Cutting planes from counting electrons and coupling spins: 6 electrons in 6 orbitals of MnO(CO)⁻ with its Mn–C bond stretched to 4.15 Å

MnO(CO)⁻, linear at the metal, with its Mn–C bond stretched from 1.91 to 4.15 Å. Bond lengths in Å: Mn–O2 1.63; C–O4 1.15. We keep 6 electrons in 6 localized ROHF/def2-SVP orbitals of the quintet, and freeze the other 42. Filled in the mean field: 1 = π(Mn–O2). Half filled: 2 = dδ(Mn), 3 = d(Mn), 4 = dπ(Mn), 5 = π*(C–O4). Empty: 6 = π*(Mn–O2).

H = Σ h_pq E_pq + ½ Σ (pq|rs)(E_pq E_rs − δ_qr E_ps), where E_pq = a_p†a_q + b_p†b_q, and a and b annihilate up and down electrons. Our bounds are for this finite model, defined by these rounded integrals, with h_pq = h_qp, (pq|rs) = (qp|rs) = (rs|pq) and all others zero. All energies are in millihartree.
h11 = −2007, h22 = −2734, h33 = −2651, h44 = −2732, h55 = −529, h66 = −2580, h15 = 8, h16 = −272, h23 = −3, h56 = 43
(11|11) = 620, (11|22) = 348, (11|33) = 344, (11|44) = 365, (11|55) = 94, (11|66) = 410, (22|22) = 863, (22|33) = 752, (22|44) = 772, (22|55) = 123, (22|66) = 740, (33|33) = 751, (33|44) = 743, (33|55) = 122, (33|66) = 685, (44|44) = 812, (44|55) = 124, (44|66) = 723, (55|55) = 464, (55|66) = 121, (66|66) = 756
(12|12) = 4, (13|13) = 3, (14|14) = 4, (16|16) = 87, (23|23) = 27, (24|24) = 32, (26|26) = 30, (34|34) = 18, (36|36) = 29, (46|46) = 29
(11|15) = −1, (11|16) = −97, (11|56) = −5, (22|15) = −2, (22|16) = 135, (22|23) = 2, (22|46) = 1, (22|56) = −12, (33|15) = −2, (33|16) = 117, (33|23) = 2, (33|46) = −1, (33|56) = −11, (44|15) = −2, (44|16) = 120, (44|23) = 1, (44|56) = −12, (55|16) = 10, (55|56) = 8, (66|15) = −3, (66|16) = 112, (66|23) = 2, (66|56) = −12
(12|26) = 9, (12|34) = −1, (13|24) = 4, (13|36) = 8, (14|23) = −3, (14|46) = 8, (16|23) = 1, (16|56) = −3, (23|46) = −11, (24|36) = 14, (25|26) = −1, (26|34) = −5, (35|36) = −1, (45|46) = −1

How far can a lower bound on the energy E of the lowest quintet be raised by linear inequalities that can be derived by hand, with no new matrix conditions? The variational 2-RDM (two-electron reduced density matrix) lower bound, or bootstrap, is a semidefinite program. Its unknowns are the one- and two-body moments (expectation values), and it minimizes ⟨H⟩ under conditions that the true state meets. The moments that it finds, the minimizer, need not be those of any state. They can be taken real, and averaged over spin rotations and the changes of orbitals' signs that leave H unchanged. For an open shell, averaging over rotations makes the program smaller but the bound weaker. We start with the sum rules ⟨N⟩ = 6, ⟨E_pq N⟩ = 6⟨E_pq⟩ and ⟨S²⟩ = 6, and with ⟨O†O⟩ ≥ 0 for every O that removes two electrons (the P condition), adds two (Q) or moves one (G). At each step we try several further conditions, and keep the cheapest that gains at least two thirds as much as the best.

For orbital 1, say, α1 = a1†a1, β1 = b1†b1, α1′ = 1 − α1, n1 = E11, m1 = 2 − n1, q1 = n1 − 1, S1 is its spin, and z1, s1 and d1 project on zero, single and double occupation. A configuration lists the number of electrons in each orbital. The upper bound comes from a trial state, here the lowest quintet eigenvector, at −7201.282. Its main configurations, with their weights rounded down, are 211110 96.9%, 111111 2.0%, 011112 0.96%. Numbers are computed in floating point unless they are called proved. Proved bounds are rounded outwards. Unproved energies and gains can be off by 1 in their last digit, as we round them so that they add up. Working uses the printed numbers, an expectation value given without working uses the unrounded moments, and a 0 may be a small number rounded.

Step 1. P, Q and G give −7208.946, which leaves a gap of 7.664. We show a few of the moments, rounded, in units of 10⁻⁴. We mostly pick ones that differ a lot from the trial state's, or that a test below depends on.
moment | meaning | trial state | minimizer
n6 | electrons in π*(Mn–O2) | 399 | 1045
q5 | excess electrons in π*(C–O4) | −1 | −215
s5 | π*(C–O4) singly occupied | 9999 | 9784
m1q5 | holes in π(Mn–O2) times excess electrons in π*(C–O4) | 0 | 437
q5n6 | excess electrons in π*(C–O4) times electrons in π*(Mn–O2) | −1 | 460
S4·S6 | spin correlation of dπ(Mn) and π*(Mn–O2) | 43 | 190
E61² | a pair from π(Mn–O2) to π*(Mn–O2) | −1933 | −2904
Against the trial state, the minimizer changes the terms of H that move no electrons by +8.18. Among the others, it saves most on moving a pair from π(Mn–O2) to π*(Mn–O2) (−8.45), then an electron from π(Mn–O2) to π*(Mn–O2) (−6.76).

To find the numbered tests, we scan thousands of simple inequalities at the minimizer, and pick a few that it breaks, favouring short ones with a large estimated gain. For contrast, we sometimes add one that it meets.

(1) An orbital that is empty or doubly occupied acts as a spin ½ (Anderson's pseudospin), which adding a pair flips. W = ¼[(n5 − 1)(n6 − 1) − (E56² + E65²)] is a product of the pseudospins of π*(C–O4) and π*(Mn–O2). It is ¼ or −¾ if neither is singly occupied, and otherwise 0. So W ≤ ¼(1 − s5).
⟨¼(1 − s5) − W⟩ = ⟨¼ + ¼ q5 − ¼ s5 − ¼ q5n6 + ½ E65²⟩ = 2500 + ¼(−215) − ¼(9784) − ¼(460) + ½(−1) ≈ −115, which is impossible. The trial state gives 0.2.

(2) The spin of dπ(Mn) can couple to π*(Mn–O2) only while that holds one electron, and S4·S6 is −¾ in a singlet and ¼ in a triplet. So S4·S6 ≤ ¼ s6.
⟨¼ s6 − S4·S6⟩ = ¼(588) − 190 = −43, which is impossible. The trial state gives 8.8. Mixing in 43/51.8 ≈ 83% of the trial state would repair it, so alone it can close at most that much of the gap.

(3) X = m1 − 2 q5 takes integer values, so X² ≥ X.
⟨X⟩ = ⟨m1 − 2 q5⟩ = 736 − 2(−215) = 1166
⟨X²⟩ = ⟨4 + m1 + 2 z1 − 4 s5 − 4 m1q5⟩ = 40000 + 736 + 2(230) − 4(9784) − 4(437) = 312
⟨½X(X − 1)⟩ = ½(312) − ½(1166) = −427, which is impossible. The trial state gives 98. So alone it can close at most 427/525 ≈ 81% of the gap.

A condition's cost is its number of Lagrange multipliers: one for an equation or inequality, and r(r + 1)/2 for each spin block with r rows, which makes 2034 for P, Q and G. Its gain is the rise in the bound when we add it and solve again.
condition | cost | gain
(1) alone | 1 | 2.548
(2) alone | 1 | 0.109
(3) alone | 1 | 3.073
(1) for every choice of orbitals | 30 | 2.642
(2) for every choice of orbitals | 30 | 0.195
(3) for every choice of orbitals | 30 | 3.073
We keep (3) alone, and the gap falls to 4.591.

Step 2.
moment | meaning | trial state | minimizer
n6 | electrons in π*(Mn–O2) | 399 | 892
q5 | excess electrons in π*(C–O4) | −1 | −177
m1n6 | holes in π(Mn–O2) times electrons in π*(Mn–O2) | 591 | 1080
m1q5 | holes in π(Mn–O2) times excess electrons in π*(C–O4) | 0 | 177
E61 | an electron from π(Mn–O2) to π*(Mn–O2) | 1082 | 1244

(4) W = ¼[(n5 − 1)(n6 − 1) + (E56² + E65²)] is a product of the pseudospins of π*(C–O4) and π*(Mn–O2). It is ¼ or −¾ if neither is singly occupied, and otherwise 0. So W ≤ ¼(1 − s5).
⟨¼(1 − s5) − W⟩ = ⟨¼ + ¼ q5 − ¼ s5 − ¼ q5n6 − ½ E65²⟩ = 2500 + ¼(−177) − ¼(9821) − ¼(135) − ½(−4) ≈ −31, which is impossible. The trial state gives 0.4.

(5) X = α5 + β5 − α1′ takes integer values, so X(X − 1) ≥ 0.
⟨½X(X − 1)⟩ = ⟨α1′ − α1′α5 − α1′β5 + α5β5⟩ = 301 − 206 − 184 + 1 = −88, which is impossible. The trial state gives 0.1.

(6) X = n6 − m1, the electrons in π(Mn–O2) and π*(Mn–O2) less 2, takes integer values, so X² ≥ X.
⟨X⟩ = ⟨n6 − m1⟩ = 892 − 602 = 290
⟨X²⟩ = ⟨m1 + n6 + 2 z1 + 2 d6 − 2 m1n6⟩ = 602 + 892 + 2(174) + 2(188) − 2(1080) = 58
⟨½X(X − 1)⟩ = ½(58) − ½(290) = −116, which is impossible. The trial state gives 0.1.

A triangle inequality says that the probabilities of an occupation pattern on three spin orbitals and of its opposite have a nonnegative sum.
condition | cost | gain
(4) alone | 1 | 0.287
(5) alone | 1 | 2.723
(6) alone | 1 | 0.520
(1) alone | 1 | 0.403
(4), (5) and (6) | 3 | 2.876
(6) for every choice of orbitals | 15 | 0.520
(4) for every choice of orbitals | 30 | 0.366
(5) for every choice of orbitals | 30 | 2.760
(1) for every choice of orbitals | 30 | 0.489
all triangle inequalities | 440 | 2.760
We keep (5) alone, and the gap falls to 1.868.

Step 3.
moment | meaning | trial state | minimizer
d6 | π*(Mn–O2) doubly occupied | 97 | 208
S3·S6 | spin correlation of d(Mn) and π*(Mn–O2) | 42 | 90
S4·S6 | spin correlation of dπ(Mn) and π*(Mn–O2) | 43 | 110
E61 | an electron from π(Mn–O2) to π*(Mn–O2) | 1082 | 1233
E61² | a pair from π(Mn–O2) to π*(Mn–O2) | −1933 | −2242

(7) W = S1·S6 − 3 S4·S6 vanishes unless π*(Mn–O2) has an unpaired electron. If only orbital 1 has one too, W ≥ −¾, and if only 4 has, W ≥ −¾. If both have, W is −½ in the quartet and ½ ± ½√13 in the doublets. So, rounding down, W ≥ −(11/8) s6.
⟨(11/8) s6 + S1·S6 − 3 S4·S6⟩ = (11/8)(115) + (−77) − 3(110) ≈ −249, which is impossible. The trial state gives 132. So alone it can close at most 249/381 ≈ 65% of the gap.

(8) The spin of d(Mn) can couple to π*(Mn–O2) only while that holds one electron. So S3·S6 ≤ ¼ s6.
⟨¼ s6 − S3·S6⟩ = ¼(115) − 90 ≈ −61, which is impossible. The trial state gives 9.

(9) While π*(Mn–O2) holds one electron, the other orbitals have spin 3/2 or 5/2, to make 2 in all. Then S6·S = ½(S² + S6² − (S − S6)²) is 3/2 or −1. So S6·S ≤ (3/2) s6.
⟨S6·S⟩ = ⟨¾ s6 + S1·S6 + S2·S6 + S3·S6 + S4·S6 + S5·S6⟩ = ¾(115) + (−77) + 67 + 90 + 110 + 84 ≈ 360
⟨(3/2) s6 − S6·S⟩ = (3/2)(115) − 360 = −187.5, which is impossible. The trial state gives 0.1.

(10) Let T = S1 + S2 + S6, the spin of π(Mn–O2), dδ(Mn) and π*(Mn–O2), and X = s2 − s1 − s6. If just 2 is singly occupied, X = 1 and a spin is left over, so T² ≥ ¾. Otherwise X ≤ 0. So T² ≥ ¾X.
⟨T² − ¾X⟩ = ⟨(3/2) s1 + (3/2) s6 + 2 S1·S2 + 2 S1·S6 + 2 S2·S6⟩ = (3/2)(204) + (3/2)(115) + 2(−108) + 2(−77) + 2(67) = 242.5, so it holds. The trial state gives 474.

condition | cost | gain
(7) alone | 1 | 0.060
(8) alone | 1 | 0.050
(9) alone | 1 | 0.087
(9) for every choice of orbitals | 6 | 0.099
(6) for every choice of orbitals | 15 | 0.153
(8) for every choice of orbitals | 30 | 0.230
(10) for every choice of orbitals | 60 | 0.000
(7) for every choice of orbitals | 120 | 0.060
all triangle inequalities | 440 | 0.037
The last addition has cut the gain of all triangle inequalities from 2.760 to 0.037. We keep (8) for every choice of orbitals, and the gap falls to 1.638.

Step 4.
moment | meaning | trial state | minimizer
n6 | electrons in π*(Mn–O2) | 399 | 676
z1 | π(Mn–O2) empty | 96 | 124
m1n6 | holes in π(Mn–O2) times electrons in π*(Mn–O2) | 591 | 791
S5·S6 | spin correlation of π*(C–O4) and π*(Mn–O2) | 51 | 107
E61 | an electron from π(Mn–O2) to π*(Mn–O2) | 1082 | 1174
Against the trial state, the minimizer changes the terms of H that move no electrons by +4.57. Among the others, it saves most on moving an electron from π(Mn–O2) to π*(Mn–O2) (−3.24), then a pair from π(Mn–O2) to π*(Mn–O2) (−1.96).

(11) While π*(C–O4) holds one electron, the other orbitals have spin 3/2 or 5/2, to make 2 in all. Then S5·S = ½(S² + S5² − (S − S5)²) is 3/2 or −1. So S5·S ≤ (3/2) s5.
⟨S5·S⟩ = ⟨¾ s5 + S1·S5 + S2·S5 + S3·S5 + S4·S5 + S5·S6⟩ = ¾(9968) + 4 + 2466 + 2486 + 2465 + 107 = 15004
⟨(3/2) s5 − S5·S⟩ = (3/2)(9968) − 15004 = −52, which is impossible. The trial state gives 0.

(12) The spin of π(Mn–O2) can't pair fully with dδ(Mn), d(Mn), dπ(Mn) and π*(Mn–O2) at once. They have spin j ≤ 2, and its product with a spin ½ is at least −(j + 1)/2. So S1·(S2 + S3 + S4 + S6) ≥ −(3/2) s1.
⟨(3/2) s1 + S1·S2 + S1·S3 + S1·S4 + S1·S6⟩ = (3/2)(197) + (−104) + (−71) + (−85) + (−72) = −36.5, which is impossible. The trial state gives 28.8. So alone it can close at most 36.5/65.3 ≈ 56% of the gap.

(13) Let F be the part of H on π(Mn–O2) and dδ(Mn), with the mean field of electrons outside (1 in orbital 3, 1 in orbital 4, 1 in orbital 5), which makes h11 = −1207.5, h22 = −1116.5 and h12 = 0.
Diagonalizing it for each number of electrons and spin that can occur there, and rounding down to eighths, shows that F is at least: (0, 0) 0, (1, ½) −1207.5, (2, 0) −1972, (2, 1) −1980, (3, ½) −2219.5, (4, 0) −1781.
With X = n1 + n2 − 3 and T = S1 + S2, it follows that F ≥ L = −2216.5 + 3 X + 247 X² − 4 T². This is a subsystem constraint.
As plain numbers, the minimizer has ⟨F⟩ = −2192.08, ⟨X⟩ = −0.0527, ⟨X²⟩ = 0.1086 and ⟨T²⟩ = 0.7376, so ⟨F − L⟩ = −2192.08 + 2216.5 − 3(−0.0527) − 247(0.1086) + 4(0.7376) ≈ 0.7, so it holds. The trial state gives 1.18.

(14) X = q5 + n6 − m1, the electrons in π(Mn–O2), π*(C–O4) and π*(Mn–O2) less 3, takes integer values, so X² ≥ X.
⟨X⟩ = ⟨q5 + n6 − m1⟩ = −14 + 676 − 444 = 218
⟨X²⟩ = ⟨1 + m1 + n6 + 2 z1 − s5 + 2 d6 − 2 m1q5 − 2 m1n6 + 2 q5n6⟩ = 10000 + 444 + 676 + 2(124) − 9968 + 2(124) − 2(18) − 2(791) + 2(4) = 38
⟨½X(X − 1)⟩ = ½(38) − ½(218) = −90, which is impossible. The trial state gives 0.

condition | cost | gain
(11) alone | 1 | 0.029
(12) alone | 1 | 0.038
(14) alone | 1 | 0.343
(11) for every choice of orbitals | 6 | 0.029
(9) for every choice of orbitals | 6 | 0.029
(6) for every choice of orbitals | 15 | 0.450
(14) for every choice of orbitals | 20 | 0.399
all triangle inequalities | 440 | 0.333
The last addition has raised the gain of (6) for every choice of orbitals from 0.153 to 0.450. We keep (14) alone, and the gap falls to 1.295.

Step 5.
moment | meaning | trial state | minimizer
q2n6 | excess electrons in dδ(Mn) times electrons in π*(Mn–O2) | 0 | −175
q3n6 | excess electrons in d(Mn) times electrons in π*(Mn–O2) | 0 | 78
S1·S5 | spin correlation of π(Mn–O2) and π*(C–O4) | −25 | 27
E61 | an electron from π(Mn–O2) to π*(Mn–O2) | 1082 | 1106
E63² | a pair from d(Mn) to π*(Mn–O2) | 0 | −23

(15) X = α2 + β2 + β6 − α3 − β3 takes integer values, so X(X − 1) ≥ 0.
⟨½X(X − 1)⟩ = ⟨α3 + β3 + α2β2 − α2α3 − β2α3 − α2β3 − β2β3 + α2β6 + β2β6 + α3β3 − α3β6 − β3β6⟩ = 4995 + 4995 + 6 − 3313 − 1657 − 1657 − 3313 + 68 + 107 + 5 − 131 − 171 = −66, which is impossible. The trial state gives 0.

(16) W = ¼[(n3 − 1)(n6 − 1) − (E36² + E63²)] is a product of the pseudospins of d(Mn) and π*(Mn–O2). It is ¼ or −¾ if neither is singly occupied, and otherwise 0. So W ≤ ¼(1 − s3).
⟨¼(1 − s3) − W⟩ = ⟨¼ + ¼ q3 − ¼ s3 − ¼ q3n6 + ½ E63²⟩ = 2500 + ¼(−10) − ¼(9980) − ¼(78) + ½(−23) = −28.5, which is impossible. The trial state gives 0.

(17) Let T = S5 + S6, the spin of π*(C–O4) and π*(Mn–O2), and R = S − T. They must couple to spin 2, so T·S = ½(S² + T² − R²) is 0 if T² = 0, and otherwise has these ranges: T² = ¾, −1 to 3/2; T² = 2, −2 to 3. So 3 + 6 T² − 5 T·S ≥ 0.
⟨T²⟩ = ⟨¾ s5 + ¾ s6 + 2 S5·S6⟩ = ¾(9962) + ¾(238) + 2(59) = 7768
⟨T·R⟩ = ⟨S1·S5 + S2·S5 + S3·S5 + S4·S5 + S1·S6 + S2·S6 + S3·S6 + S4·S6⟩ = 27 + 2476 + 2487 + 2490 + (−52) + 59 + 59 + 59 = 7605
With T·S = T² + T·R, ⟨3 + 6 T² − 5 T·S⟩ = ⟨3 + T² − 5 T·R⟩ = 30000 + 7768 − 5(7605) = −257, which is impossible. The trial state gives 1.1.

condition | cost | gain
(15) alone | 1 | 0.076
(16) alone | 1 | 0.087
(17) alone | 1 | 0.076
(17) for every choice of orbitals | 15 | 0.076
(6) for every choice of orbitals | 15 | 0.112
(16) for every choice of orbitals | 30 | 0.124
(15) for every choice of orbitals | 120 | 0.117
all triangle inequalities | 440 | 0.128
We keep (16) alone, and the gap falls to 1.208.

Erdahl's T1 condition is ⟨O†O + OO†⟩ ≥ 0 for any sum O of products of three annihilators. The three-body terms cancel. T2 is like T1, but for products of a creator followed by two annihilators. T2′ extends T2 by letting each of its two squares add its own single annihilators, on any of the same orbitals, to O.
These five additions cost 34, and close 84% of the gap. Leaving out each addition in turn would lose 0.000, 3.227, 0.606, 0.418 and 0.087. So (3) could now be dropped. For comparison, P, Q and G would leave 0.064 with all of T1 at a cost of 2695, or 0.039 with all of T2′ at a cost of 30201. On top of all of T2′, our inequalities would still gain 0.036, so it doesn't imply them all.

For the member of the multiplet with Sz = S, which S₊ annihilates, instead of the average over rotations, P, Q and G alone would cost 5772 and leave an energy gap of 0.000.

For the conditions that we kept, the Lagrange multipliers write H as a constant plus terms with nonnegative expectation values (a sum-of-squares certificate, too long to print). Rounding them and the trial state, checking in exact arithmetic and rounding the result outwards proves −7202.490 ≤ E ≤ −7201.281.
Evaluating the certificate in the trial state shows where the remaining gap is, rounded so as to add up: 0.211 in P, 0.219 in Q, 0.660 in G, 0.008 in (5) and 0.110 in (8) for every choice of orbitals. The other conditions have under 0.001 each.